Bounds on the spread of a π₃ hole in phthalimide

Phthalimide, C₈H₅NO₂, has the SMILES O=C1NC(=O)c2ccccc12, whose order numbers its heavy atoms. It is held planar, with these (y, z) in Å and their images under y → −y: O1 (−2.31, −2.11), C2 (−1.17, −1.68), N3 (0, −2.45), C6 (0.70, −0.26), C7 (1.42, 0.92), C8 (0.70, 2.12). Hydrogens lie on the outer bisectors, with N–H = 1.01 Å and C–H = 1.09 Å. Ĥ is the Coulomb Hamiltonian of 8 of its 12 valence π electrons (68 electrons in all are frozen) in 8 orbitals: π₃² π₄² π₅² π₆² of Hartree–Fock (RHF) in 6-31G, and the lowest 4 of the 5 virtual π combinations closest to the STO-3G space. Its rounded integrals define a finite-basis problem, not the continuum one. Energies are in eV, with totals counted from E(RHF) = −509.859 Eh. The Fock levels are π₃ −14.49, π₄ −11.69 (48% on N3), π₅ −10.22 (25% each on C8 and C9), π₆ −10.20 (31% each on C10 and C7), π₇ 2.70 (15% each on C2 and C4), π₈ 4.69 (29% each on C10 and C7), π₉ 7.08 (22% each on C8 and C9) and π₁₀ 8.44 (25% each on C2 and C4). Percentages are uncertified weights of orbitals on atoms and, below, of vectors in excitations i → a of the RHF determinant (only the largest are listed).

ψ is the lowest of 900 ¹A₁ states (in C₂v). An electron is suddenly removed from π₃. Bound the probability F(t) that the ion is left less than t above ψ, from k Lanczos steps on the normalized hole state. Their diagonal and off-diagonal elements a_k and b_k are fixed by its first 2k energy moments (ψ comes from an untimed, verified diagonalization). Bounds are rounded outwards. Widths are taken from the printed bounds; other table entries, intermediate steps and diagnostics use unrounded values.

The π₃ spin orbital has occupation 0.9945, and its hole spreads over 1182 ²B₁ states with mean a₁ = 14.541, against Koopmans' 14.49. The variance, b₁² = 3.032², is 19% π₅ π₆ → π₇, 18% π₅ π₆ → π₉ and 16% π₆² → π₈. By Cantelli, F(11) ≤ 3.032²/(3.032² + 3.541²) ≈ 0.424 and F(23) ≥ 8.459²/(3.032² + 8.459²) ≈ 0.886.

With a₂ = 22.058 and b₂ = 6.327, the orthonormal polynomials at t = 17 are p₁ = 2.459/3.032 = 0.8110 and p₂ = (−5.058×0.8110 − 3.032)/6.327 = −1.1276. So a line at 17 can hold at most 1/(1 + 0.8110² + 1.1276²) ≈ 0.342. It does so when the Lanczos matrix is extended to 3×3 with the diagonal element 17 − 6.327×0.8110/(−1.1276) ≈ 21.6, which gives the rounded weights 0.6335 at 12.7, 0.3413 at 17 and 0.0251 at 28.5. By the Chebyshev–Markov–Stieltjes inequalities, its weight below t, without and with that line, encloses the true one: F(17) is in [0.633, 0.975]. No gap is needed.

The chain goes on with (a, b) = (31.6, 7.5), (37.2, 11.2), …, and 32 steps take 40 ms. The table bounds F(t), and its last row the most that any cell of a fine partition of the energy axis can hold:
t | k = 1 | k = 2 | k = 4 | k = 8 | k = 16 | k = 32
11 | [0, 0.424] | [0, 0.209] | [0, 0.017] | [0, 0.001] | [0, 0.001] | [0, 0.001]
13 | [0, 0.795] | [0, 0.758] | [0, 0.709] | [0, 0.412] | [0, 0.153] | [0, 0.001]
14 | [0, 0.970] | [0.024, 0.938] | [0.541, 0.826] | [0.765, 0.793] | [0.783, 0.789] | [0.787, 0.788]
15 | [0.022, 1] | [0.263, 0.958] | [0.708, 0.836] | [0.780, 0.796] | [0.786, 0.790] | [0.787, 0.788]
16 | [0.187, 1] | [0.493, 0.967] | [0.749, 0.852] | [0.783, 0.802] | [0.787, 0.792] | [0.787, 0.788]
17 | [0.396, 1] | [0.633, 0.975] | [0.767, 0.878] | [0.784, 0.818] | [0.787, 0.799] | [0.789, 0.793]
19 | [0.683, 1] | [0.770, 0.990] | [0.787, 0.975] | [0.789, 0.972] | [0.791, 0.967] | [0.805, 0.945]
23 | [0.886, 1] | [0.886, 1] | [0.951, 0.996] | [0.965, 0.993] | [0.970, 0.989] | [0.976, 0.985]
any one line | ≤ 1 | ≤ 0.93 | ≤ 0.82 | ≤ 0.79 | ≤ 0.79 | ≤ 0.79

Diagonalization (uncertified) finds the main lines 0.79 at 13.10 (75% π₃ hole), 0.066 at 18.66 (30% π₄ π₅ → π₈), 0.060 at 19.20 (37% π₄ π₅ → π₈) and 0.048 at 19.40 (33% π₄ π₅ → π₈). The widest interval left, at t = 19, is 0.20 eV from the line at 19.20. By k = 32, at least 21% of the π₃ hole is provably outside its strongest line.

For each hole, the same bounds on F at a window's two ends bound the weight in it:
hole | occupation | a₁ | b₁ | k | heaviest Ritz line | window | weight in it
π₃ | 0.995 | 14.54 | 3.03 | 32 | 0.787 at 13.10 | 11 to 15 | [0.787, 0.788]
π₄ | 0.990 | 11.95 | 2.42 | 32 | 0.927 at 11.35 | 9 to 13 | [0.929, 0.930]
π₅ | 0.973 | 10.72 | 2.97 | 32 | 0.957 at 10.12 | 8 to 12 | [0.958, 0.959]
π₆ | 0.973 | 10.71 | 3.02 | 32 | 0.956 at 10.08 | 8 to 12 | [0.956, 0.957]